Ground-state bootstrap of a chain of quartic oscillators

On the whole of ℝ³, with ħ = 1, H = ½(p_x² + p_y² + p_z²) + V and
  V = 0.25(x⁴ + y⁴ + z⁴) + [(x − y)⁴ + (y − z)⁴] + 0.1x.
Bound the ground energy E₀ on both sides.

Bounds, including derived ones, are rounded outwards (lower ones down, upper ones up). Widths, growth factors and percentages come from the printed numbers, and keep two significant digits.

Expanded, V = 1.25x⁴ − 4x³y + 6x²y² − 4xy³ + 2.25y⁴ − 4y³z + 6y²z² − 4yz³ + 1.25z⁴ + 0.1x. The partial derivatives of V are
  V_x = 5x³ − 12x²y + 12xy² − 4y³ + 0.1
  V_y = −4x³ + 12x²y − 12xy² + 9y³ − 12y²z + 12yz² − 4z³
  V_z = −4y³ + 12y²z − 12yz² + 5z³
Stationarity, ⟨[H, O]⟩ = 0, gives
  O = xp_x: ⟨p_x²⟩ = 5⟨x⁴⟩ − 12⟨x³y⟩ + 12⟨x²y²⟩ − 4⟨xy³⟩ + 0.1⟨x⟩
  O = yp_y: ⟨p_y²⟩ = −4⟨x³y⟩ + 12⟨x²y²⟩ − 12⟨xy³⟩ + 9⟨y⁴⟩ − 12⟨y³z⟩ + 12⟨y²z²⟩ − 4⟨yz³⟩
  O = zp_z: ⟨p_z²⟩ = −4⟨y³z⟩ + 12⟨y²z²⟩ − 12⟨yz³⟩ + 5⟨z⁴⟩
  O = p_x: 5⟨x³⟩ − 12⟨x²y⟩ + 12⟨xy²⟩ − 4⟨y³⟩ + 0.1 = 0
  O = p_y: −4⟨x³⟩ + 12⟨x²y⟩ − 12⟨xy²⟩ + 9⟨y³⟩ − 12⟨y²z⟩ + 12⟨yz²⟩ − 4⟨z³⟩ = 0
So E₀ = ⟨ε⟩, with ε = 3.75x⁴ − 12x³y + 18x²y² − 12xy³ + 6.75y⁴ − 12y³z + 18y²z² − 12yz³ + 3.75z⁴ + 0.15x.

Every state has ⟨O†O⟩ ≥ 0, and the ground state also has ⟨O†[H, O]⟩ ≥ 0, as O cannot lower its energy. For O = ∂_x + W, with a polynomial W, these are ⟨P⟩ ≥ 0 and ⟨N⟩ ≥ 0, where
  P = xV_x + W² − W_x, N = ½V_xx − 2WV_x + 0.5|∇W|², and likewise in the other variables.

From below:
  O = ∂_x + 0.1 + 1.5x − 0.6y − 0.1z − 0.1x² + 0.1xy − 0.1y²: P₁ = 5.01x⁴ − 12.02x³y + 12.03x²y² − 4.02xy³ + 0.01y⁴ − 0.3x³ + 0.42x²y + 0.02x²z − 0.42xy² − 0.02xyz + 0.12y³ + 0.02y²z + 2.23x² − 1.78xy − 0.3xz + 0.34y² + 0.12yz + 0.01z² + 0.6x − 0.22y − 0.02z − 1.49
  O = ∂_y − 0.6x + 2y − 0.6z: P₂ = −4x³y + 12x²y² − 12xy³ + 9y⁴ − 12y³z + 12y²z² − 4yz³ + 0.36x² − 2.4xy + 0.72xz + 4y² − 2.4yz + 0.36z² − 2
  O = ∂_z − 0.1x − 0.6y + 1.5z: P₃ = −4y³z + 12y²z² − 12yz³ + 5z⁴ + 0.01x² + 0.12xy − 0.3xz + 0.36y² − 1.8yz + 2.25z² − 1.5
  ε − 0.5P₁ − 0.5P₂ − 0.5P₃ = 1.245x⁴ − 3.99x³y + 5.985x²y² − 3.99xy³ + 2.245y⁴ − 4y³z + 6y²z² − 4yz³ + 1.25z⁴ + 0.15x³ − 0.21x²y − 0.01x²z + 0.21xy² + 0.01xyz − 0.06y³ − 0.01y²z − 1.3x² + 2.03xy − 0.06xz − 2.35y² + 2.04yz − 1.31z² − 0.15x + 0.11y + 0.01z + 2.495
This is 1.7 plus a sum of squares, whose exact Gram matrix has size 9.
Hence E₀ ≥ 1.7.

From above:
  O = ∂_x + 3x − 0.4y − 0.1z: N₄ = −30x⁴ + 76x³y + x³z − 81.6x²y² − 2.4x²yz + 33.6xy³ + 2.4xy²z − 3.2y⁴ − 0.8y³z + 7.5x² − 12xy + 6y² − 0.6x + 0.08y + 0.02z + 4.585
  O = ∂_y − 0.4x + 3.9y − 0.4z: N₅ = −3.2x⁴ + 40.8x³y − 3.2x³z − 103.2x²y² + 9.6x²yz + 100.8xy³ − 19.2xy²z + 9.6xyz² − 3.2xz³ − 70.2y⁴ + 100.8y³z − 103.2y²z² + 40.8yz³ − 3.2z⁴ + 6x² − 12xy + 13.5y² − 12yz + 6z² + 7.765
  O = ∂_z − 0.1x − 0.4y + 3z: N₆ = −0.8xy³ + 2.4xy²z − 2.4xyz² + xz³ − 3.2y⁴ + 33.6y³z − 81.6y²z² + 76yz³ − 30z⁴ + 6y² − 12yz + 7.5z² + 4.585
  −ε − 0.17N₄ − 0.13N₅ − 0.17N₆ + 0.02V_x + 0.01V_y + 0.01V_z = 1.766x⁴ − 6.224x³y + 0.246x³z + 9.288x²y² − 0.84x²yz − 6.68xy³ + 1.68xy²z − 0.84xyz² + 0.246xz³ + 3.464y⁴ − 6.68y³z + 9.288y²z² − 6.224yz³ + 1.766z⁴ + 0.06x³ − 0.12x²y + 0.12xy² − 0.03y³ + 0.01z³ − 2.055x² + 3.6xy − 3.795y² + 3.6yz − 2.055z² − 0.048x − 0.0136y − 0.0034z − 2.56635
This is −4 plus a sum of squares, whose exact Gram matrix has size 10.
Hence E₀ ≤ 4.

Give weight 1 to x, y and z and weight 2 to each momentum. Both conditions, for all O up to a total weight, and stationarity, for products of two such O, form a semidefinite program in the moments. Its least and greatest ⟨H⟩ bound E₀, and its duals are checked exactly. The width between the bounds is relative to the zero-point energy, E₀ − min V ≈ 2.50.

constraints | free moments | lower | upper | width | seconds
⟨V⟩ with position moments only | 34 | −0.0323 | none | — | 0.02
weight 2, without ⟨O†[H, O]⟩ ≥ 0 | 28 | 1.82 | none | — | 0.03
weight 2 (13 operators) | 46 | 1.82 | 3.47 | 0.66 | 0.08
weight 3 (32 operators) | 134 | 2.4614 | 2.535 | 0.029 | 1
weight 4 (71 operators) | 263 | 2.466859 | 2.46779 | 3.7×10⁻⁴ | 21

Trial states give E₀ ≤ 2.86 (Hartree product) and E₀ ≤ 2.466889 (24 oscillator states a variable). The bootstrap's upper bound passes the first at weight 3.

With constraints left out at weight 3, each bound's distance from the opposite end of the best interval, [2.466859, 2.466889], grows by the factor in brackets:

restriction | lower | upper
momenta appear in no product | 2.452 (×2.7) | 3.31 (×12)
no O above weight 2 mixes variables | 2.20 (×49) | 2.95 (×7.1)
⟨O†O⟩ only to weight 2 | 1.82 (×120) | 3.47 (×15)
no O of weight 3 acts on y | 2.12 (×63) | 3.17 (×10)

The same constraints bound other means. The further columns are uncertified.

mean of | certified at weight 3 | a loose optimum at weight 2, without ⟨O†[H, O]⟩ ≥ 0 | Hartree product state
x | [−0.067, −0.038] | −0.037 | −0.066
y | [−0.049, −0.024] | −0.027 | −0.053
z | [−0.044, −0.015] | −0.022 | −0.046
x² | [0.313, 0.332] | 0.41 | 0.23
y² | [0.271, 0.286] | 0.34 | 0.17
z² | [0.311, 0.330] | 0.41 | 0.23
xy | [0.125, 0.140] | 0.15 | 0.0035
yz | [0.125, 0.139] | 0.15 | 0.0025
xz | [0.077, 0.095] | 0.091 | 0.0031

The covariance of x and y is in [0.121, 0.140], so they are correlated. A Gaussian with variances 0.22, 0.16 and 0.22, centred at (−0.07, −0.05, −0.05), gives E₀ ≤ 2.873, above the best upper bound by 16% of the zero-point energy. The harmonic approximation min V + ½Σω, with min V ≈ −0.032 and ω ≈ 0.39, 0.67, 1.09, gives 1.043, which is provably too low.